Band bottom of a base-centred orthorhombic array of quantum dots with space group Cmcm

A particle in the infinite continuum has H = −∇²/(4π²) + V. The cell is spanned by perpendicular vectors of lengths 1, 0.8 and 1.25, with the extra translation (1/2, 1/2, 0). With centres in fractional coordinates, V = −3 in balls of radius 0.18 centred at (0, 0.4, 3/4) and (0, 0.6, 1/4); and V = 0 elsewhere. Bound its least energy E₀.

Bounds are rounded outwards (lower ones down, upper ones up), and each term in a sum's upper bound is rounded up. Percentage widths come from the printed numbers.

The balls fill f = 4×(4π/3)×0.18³ ≈ 0.097716 of the cell. So ⟨V⟩ ≈ −0.29315, its variance is σ² ≈ 0.7935, and −3 ≤ E₀ ≤ −0.293. Wave vectors are listed in the reciprocal basis, so exp(2πi G·r) is periodic for integers G = (h, j, l) with h + j even, and |G|² = h² + 1.5625j² + 0.64l². The ground state is periodic, and every wave but the constant has kinetic energy t = |G|² ≥ 0.64. Temple's bound fails, since 0.64 − 3 doesn't exceed ⟨V⟩. Capping all those t at 0.64 lowers H to 0.64 + V minus 0.64 times the projector on the constant. So E is a lower bound if 0.64 + V − E is positive, with harmonic mean at least 0.64. At E = −2.437 that mean is 1/(0.097716/0.077 + 0.902284/3.077) ≈ 0.6401.

The Fourier coefficients are V(G) = V f F S, where F = 3(sin x − x cos x)/x³ at x = 2π|G| × radius, and S is the mean of exp(−2πi G·r) over the centres. Let w sum |V(G)|² over a set of equivalent G, so that by Parseval the w total σ². Among the first shells, it vanishes for (0, 0, 1), (2, 0, 1) and (0, 0, 3). Off the constant, H ≥ t − 3, so by the Schur complement any E below −2.36 with Σ w/(t − 3 − E) ≤ ⟨V⟩ − E is a lower bound. Try E = −2.361, with F and w calculated from unrounded values:

G | count | t | x | F | S | w | w/(t − 0.639) ≤
(0, 0, 2) | 2 | 2.56 | 1.81 | 0.709 | −1 | 0.08630 | 0.0450
(1, 1, 0) | 4 | 2.5625 | 1.81 | 0.708 | −0.809 | 0.1129 | 0.0587
(1, 1, 1) | 8 | 3.2025 | 2.02 | 0.646 | 0.588 | 0.09911 | 0.0387
(2, 0, 0) | 2 | 4 | 2.26 | 0.573 | 1 | 0.05653 | 0.0169
(1, 1, 2) | 8 | 5.1225 | 2.56 | 0.481 | 0.809 | 0.10403 | 0.0233

The remaining 0.3346, or 42% of σ², has t ≥ 6.25 and adds at most 0.0597. The total, 0.2423, is under ⟨V⟩ − E ≥ 2.0678, so E₀ ≥ −2.361, which beats −2.437.

In real space, cut out a ball of radius 0.32 around each dot, with a free (Neumann) wall, which can only lower the energy. These don't overlap, and H ≥ 0 between them. At E = −0.812 the radial solution sin(qr)/r has q ≈ 9.294, no node, and u′/u ≈ −6.51 at r = 0.18. The outer solution, with decay rate 5.662 and no slope at the wall, has the lower value −6.52 there. Joined, they make a positive u with Hu ≥ Eu, so E₀ ≥ −0.812, which is better than −2.361.

Now keep all waves below t = Λ, and write [g] for a function's matrix in them. Schur's bound subtracts ([V²] − [V]²)/(Λ − 3 − E) from [V]. Capping the kinetic energy at Λ replaces [V] by [1/(Λ + V − E)]⁻¹ − Λ + E, since a positive g is at least [1/g]⁻¹. Either way, E is a lower bound if t plus that matrix has no eigenvalue below E.

waves | Λ | Ritz (upper) | Schur | capped | width/(⟨V⟩ − E₀) | time
1 | 0.640 | −0.29 | −2.70 | −2.44 | 730% | 6 ms
17 | 4 | −0.43 | −1.05 | −0.81 | 129% | 8 ms
43 | 8.32 | −0.554 | −0.673 | −0.642 | 30% | 10 ms
157 | 17.6 | −0.582 | −0.607 | −0.605 | 7.8% | 45 ms
399 | 33.3 | −0.5865 | −0.5953 | −0.5949 | 2.9% | 0.3 s
979 | 61.6 | −0.5878 | −0.5916 | −0.5915 | 1.3% | 2.6 s

So −0.5915 ≤ E₀ ≤ −0.5878. The table's percentages take ⟨V⟩ − E₀ as 0.29465. From 157 waves on, the width falls about as Λ^−1.5. The Ritz state has kinetic energy 0.46, and 35% of its weight in the balls, which fill 9.8%.

Second-order perturbation theory has Σw/t ≈ 0.0337 + 0.0441 + 0.0309 + 0.0141 + 0.0203, plus at most 0.0536. Its energy, in [−0.490, −0.436], is provably too high.

At other strengths:

V scaled by | ⟨V⟩ | capped, one wave | E₀ from 399 waves
−1 | 0.293 | 0.052 | [0.1842, 0.1863]
0.25 | −0.073 | −0.279 | [−0.0854, −0.0850]
1 | −0.293 | −2.437 | [−0.5949, −0.5865]
4 | −1.173 | −11.426 | [−7.35, −7.21]